The saturation field of a Heisenberg magnet on an infinite decorated chain of three sites per cell

Site i has spin sᵢ and spin vector Sᵢ (ħ = 1). H is the sum of h over all shifts of the site numbers by multiples of 3. When −BΣᵢ Sᵢᶻ is added, the fully polarized state is a ground state exactly when B ≥ B*. Enclose B* for
  (a) h = S₁·S₂ + 2S₁·S₃ + 2S₁·S₅ + S₂·S₃ + 2S₃·S₅ + 2S₃·S₆, with spin 1 on sites 1 and 3; 1/2 on site 2
  (b) h = 2S₁·S₂ + S₁·S₃ + S₁·S₅ + 2S₂·S₃ + 2S₃·S₅ + 2S₃·S₆, with all spins 1
  (c) h = S₁·S₂ + S₁·S₃ + 2S₁·S₅ + 2S₂·S₃ + 2S₃·S₅ + 2S₃·S₆, with spin 1/2 on sites 1 and 2; 1 on site 3
  (d) h = S₁·S₂ + S₁·S₃ + S₁·S₅ + S₂·S₃ + S₃·S₅ + S₃·S₆, with spin 1/2 on sites 1 and 2; 1 on site 3

Bounds are rounded outwards (lower ones down, upper ones up). Percentages come from the rounded numbers as printed.

(a) Put nᵢ = sᵢ − Sᵢᶻ ≥ 0 and let J be the couplings. Counted from the polarized state, the energy is Σ Jnᵢnⱼ + Σ (B − Σⱼ Jsⱼ)nᵢ plus the transverse exchange. With |A|² = A†A, that exchange is the cross part of W/2, where
  W = |S₁⁺ + S₂⁺|² + (1/3)|4S₁⁺ + S₃⁺|² + (1/12)|S₃⁺ + 4S₅⁺|² + |S₃⁺ + S₆⁺|² + (2/9)|3S₁⁺ + S₃⁺ + 3S₅⁺|² + |S₃⁺ + S₅⁺ + S₆⁺|² + translates.
The rest of W is Σ κᵢSᵢ⁻Sᵢ⁺, and Sᵢ⁻Sᵢ⁺ = nᵢ(2sᵢ + 1 − nᵢ) ≤ 2sᵢnᵢ. Both W and Σ Jnᵢnⱼ are nonnegative and can be dropped. So no number of flips lowers the energy once B ≥ Σⱼ Jsⱼ + κᵢsᵢ at every site:
site | Σⱼ Jsⱼ | κᵢ | field
1 | 7/2 | 1 + 16/3 + 2 = 25/3 | 71/6
2 | 6 | 1 + 4/3 + 2 + 1 = 16/3 | 26/3
3 | 15/2 | 1/3 + 1/12 + 1 + 1 + 2/9 + 1 + 1 = 167/36 | 437/36
So B* ≤ 437/36.

One magnon, made by Σ uᵢSᵢ⁻, lowers the energy if B < Σ Jsᵢsⱼ(uᵢ − uⱼ)²/Σ sᵢuᵢ². With u = (−2, 1, 8), changing sign from cell to cell,
  B* ≥ [(1/2)·3² + 2·10² + 1² + (1/2)·7² + 9² + 2·16²]/[2² + (1/2)·1² + 8²] = 1646/137 ≥ 12.0145.

Hence 12.0145 ≤ B* ≤ 12.1389, a gap of 1.0% of the lower bound.

(b) Now
  W = 2|S₁⁺ + S₂⁺|² + (1/4)|4S₁⁺ + S₃⁺|² + |S₁⁺ + S₅⁺|² + 2|S₃⁺ + S₅⁺ + S₆⁺|² + translates.
It is enough that B reach these fields:
site | Σⱼ Jsⱼ | κᵢ | field
1 | 4 | 2 + 4 + 1 = 7 | 11
2 | 7 | 2 + 1 + 2 = 5 | 12
3 | 9 | 1/4 + 2 + 2 = 17/4 | 53/4
So B* ≤ 53/4.

With u = (−1, 0, 7), changing sign from cell to cell,
  B* ≥ [3·1² + 8² + 4·7² + 2·14²]/[1² + 7²] = 131/10 = 13.1.

Hence 13.1 ≤ B* ≤ 13.25, a gap of 1.1% of the lower bound.

(c) Now
  W = |S₁⁺ + S₂⁺|² + (1/4)|4S₁⁺ + S₃⁺|² + 2|S₁⁺ + S₅⁺|² + 2|S₃⁺ + S₅⁺ + S₆⁺|² + translates.
It is enough that B reach these fields:
site | Σⱼ Jsⱼ | κᵢ | field
1 | 5/2 | 1 + 4 + 2 = 7 | 6
2 | 11/2 | 1 + 2 + 2 = 5 | 8
3 | 13/2 | 1/4 + 2 + 2 = 17/4 | 43/4
So B* ≤ 43/4.

With u = (−1, 0, 6), changing sign from cell to cell,
  B* ≥ [(3/4)·1² + (1/2)·7² + 2·6² + 2·12²]/[(1/2)·1² + 6²] = 1541/146 ≥ 10.5547.

Hence 10.5547 ≤ B* ≤ 10.75, a gap of 1.9% of the lower bound.

(d) Now
  W = |S₁⁺ + S₂⁺|² + (1/4)|4S₁⁺ + S₃⁺|² + |S₁⁺ + S₅⁺|² + |S₃⁺ + S₅⁺ + S₆⁺|² + translates.
It is enough that B reach these fields:
site | Σⱼ Jsⱼ | κᵢ | field
1 | 2 | 1 + 4 + 1 = 6 | 5
2 | 3 | 1 + 1 + 1 = 3 | 9/2
3 | 7/2 | 1/4 + 1 + 1 = 9/4 | 23/4
So B* ≤ 23/4.

With u = (−1, 0, 3), changing sign from cell to cell,
  B* ≥ [(1/2)·1² + (1/2)·4² + 3² + 6²]/[(1/2)·1² + 3²] = 107/19 ≥ 5.6315.

Hence 5.6315 ≤ B* ≤ 5.75, a gap of 2.1% of the lower bound.